A bulk donor with uniaxial chiral spin–orbit coupling, in a Zeeman field

In effective atomic units, H = ½p² + (σ_xp_x + σ_yp_y) + 0.2σ_zp_z − ½σ_z − 1/r, with Pauli matrices σ. Enclose E, the lowest level with J_z = L_z + σ_z/2 = −3/2, in the 3D continuum.

Bounds, including intermediate ones, are rounded outwards (lower ones down, upper ones up). Gaps and percentages come from the printed numbers.

Without the attraction, H₀ has the lowest band ½p² − √(p_x² + p_y² + (0.2p_z − 0.5)²). At its minimum the spin makes an angle with the field whose cosine is 25/48, and the energy is E₀ = −1²/2 − 0.5²/1.92 = −121/192.

Absorbing the coupling into a matrix gauge field costs at most (0.04 + 1 + 1)/2, so the diamagnetic inequality gives E ≥ −0.5 − 1.02 − 0.5 = −2.02. Giving 0.17p² to the attraction puts its lowest level in this sector, n = 2, at −0.125/0.34. Then the band of H₀ − 0.17p² starts at −1²/1.32 − 0.66·0.5²/1.92 ≥ −0.8436. Together, E ≥ −1.2113. From above, the trial function r e^(−λr) with nℓ, m, spin = 2p, −1, ↓ has ⟨H⟩ = 0.5λ² − 0.5λ + 0.5, and λ = 0.5 gives E ≤ 0.375.

To prove E ≥ ε, show that H − ε has no negative eigenvalue. For a share t of the kinetic energy, write H − ε = [t(p² + λ²)/2 − 1/r] + W. The bracket is diagonal in the Sturmians, which are Coulomb functions with the common exponent λ and ⟨1/r⟩ = 1, here times i^ℓ. Its entries are tλn − 1, with n = radial nodes + ℓ + 1, so only the first few are negative. If W ≥ 0, then W ≥ WP(PWP)⁻¹PW for any projector P (Aronszajn), and with P on a few Sturmians that leaves a finite matrix. For one function φ, with w = ⟨s, Wφ⟩ on each Sturmian s, the determinant changes sign, so that one negative eigenvalue is lifted, if ⟨φ, Wφ⟩ + Σw²/(tλn − 1) < 0. Sturmians left out of a table have w = 0.

Take t = 0.291, λ = 1.3 and ε = −1.05. Then the band of H₀ − 0.1455p² starts at −1²/1.418 − 0.709·0.5²/1.92 ≥ −0.79754. That is at least ε + tλ²/2 = −0.804105, so W ≥ 0. For the single Sturmian φ with nℓ, m, spin = 2p, −1, ↓,
  Wφ = [1.8434/r + 0.205 + (σ_xp_x + σ_yp_y) + 0.2σ_zp_z − ½σ_z]φ.
The table has each operator's element between s and φ at λ = 1. By scaling, w is their sum with the weights 0.205/1.3 ≈ 0.15769, 1, 0.2 and −0.5/1.3 ≈ −0.38462, plus 1.8434 for s = φ.
s (nℓ, m, spin) | overlap | σ_xp_x + σ_yp_y | σ_zp_z | σ_z | w | tλn − 1 | w²/(tλn − 1)
2p, −1, ↓ | 2 | 0 | 0 | −2 | 2.928 | −0.2434 | −35.22
3p, −1, ↓ | −1 | 0 | 0 | 1 | −0.5423 | 0.1349 | 2.180
3d, −1, ↓ | 0 | 0 | −1 | 0 | −0.2000 | 0.1349 | 0.2965
3d, −2, ↑ | 0 | 2 | 0 | 0 | 2.000 | 0.1349 | 29.65
The last column and ⟨φ, Wφ⟩ = 2.928 add up to −0.17 < 0. That lifts the bracket's only negative entry, so E ≥ −1.05.

Now P takes all Sturmians with n ≤ N. The upper bound is Rayleigh–Ritz's in the same shells, with its own λ, and both are checked in interval arithmetic.
N | functions | λ | t | lower | upper | gap/binding | seconds, given λ
2 | 1 | 1.3 | 0.291 | −1.05 | 0.4 | 4.8 | 0.01
3 | 4 | 1.3 | 0.263 | −1.000 | −0.859 | 0.46 | 0.01
4 | 9 | 1.3 | 0.236 | −0.954 | −0.904 | 0.16 | 0.01
6 | 25 | 1.3 | 0.225 | −0.9365 | −0.9316 | 0.016 | 0.01
8 | 49 | 1.3 | 0.223 | −0.93464 | −0.93423 | 0.0013 | 0.02
11 | 100 | 1.3 | 0.223 | −0.9344744 | −0.9344659 | 2.8e-5 | 0.03
15 | 196 | 1.3 | 0.22 | −0.934471042 | −0.934471008 | 1.1e-7 | 0.04
The binding energy obeys 0.304262674 ≤ E₀ − E ≤ 0.304262709, and relative gaps use its lower end. The earlier lower bounds fall short of the best upper one by 357% (diamagnetic inequality), 91% (shared kinetic energy) and 38% (one-function projection).

Perturbation theory from −1/8 adds 0.5 at first order, and −2.02 (ℓ = 2) at second order. Its total, −1.645, is below the best lower bound by 234% of the binding energy.

Keeping only the lowest angular momenta, at N = 11 and the same λ, with t searched afresh:
max ℓ | its weight in ψ at N = 15 (uncertified) | lower | upper
1 | 0.2595 | −1.05 | 0.4
2 | 0.6341 | −0.992 | −0.881
3 | 0.0543 | −0.951 | −0.914
4 | 0.0423 | −0.9412 | −0.9292
5 | 0.0063 | −0.9359 | −0.9329

The best Ritz function's moments (uncertified), with the first trial's in brackets, are ⟨1/r⟩ ≈ 0.432 (0.250), ⟨r⟩ ≈ 2.74 (5.00), ⟨σ_xp_x + σ_yp_y⟩ ≈ −1.04 (0), ⟨σ_zp_z⟩ ≈ −0.0444 (0) and ⟨σ_z⟩ ≈ 0.384 (−1.00).

Other levels, bounded the same way:
sector | level | lower | upper | level − E ≥ | ≤
J_z = 1/2 | 1 | −1.45321 | −1.45320 | −0.51874 | −0.51872
J_z = −1/2 | 1 | −1.21215 | −1.21214 | −0.27768 | −0.27766
J_z = 3/2 | 1 | −1.00092 | −1.00090 | −0.06645 | −0.06642

The sector's lowest level of H + gσ_z is concave in g, and its slope is the mean ⟨σ_z⟩. So the chords between lower bounds at ±g and E ≤ −0.934471008 enclose that mean.
g | lower at g | lower at −g | mean ≥ | ≤
0.1 | −0.900459728 | −0.977075183 | 0.340 | 0.427
0.01 | −0.930677264 | −0.938350840 | 0.3793 | 0.3880
0.002 | −0.933705393 | −0.935240131 | 0.3828 | 0.3846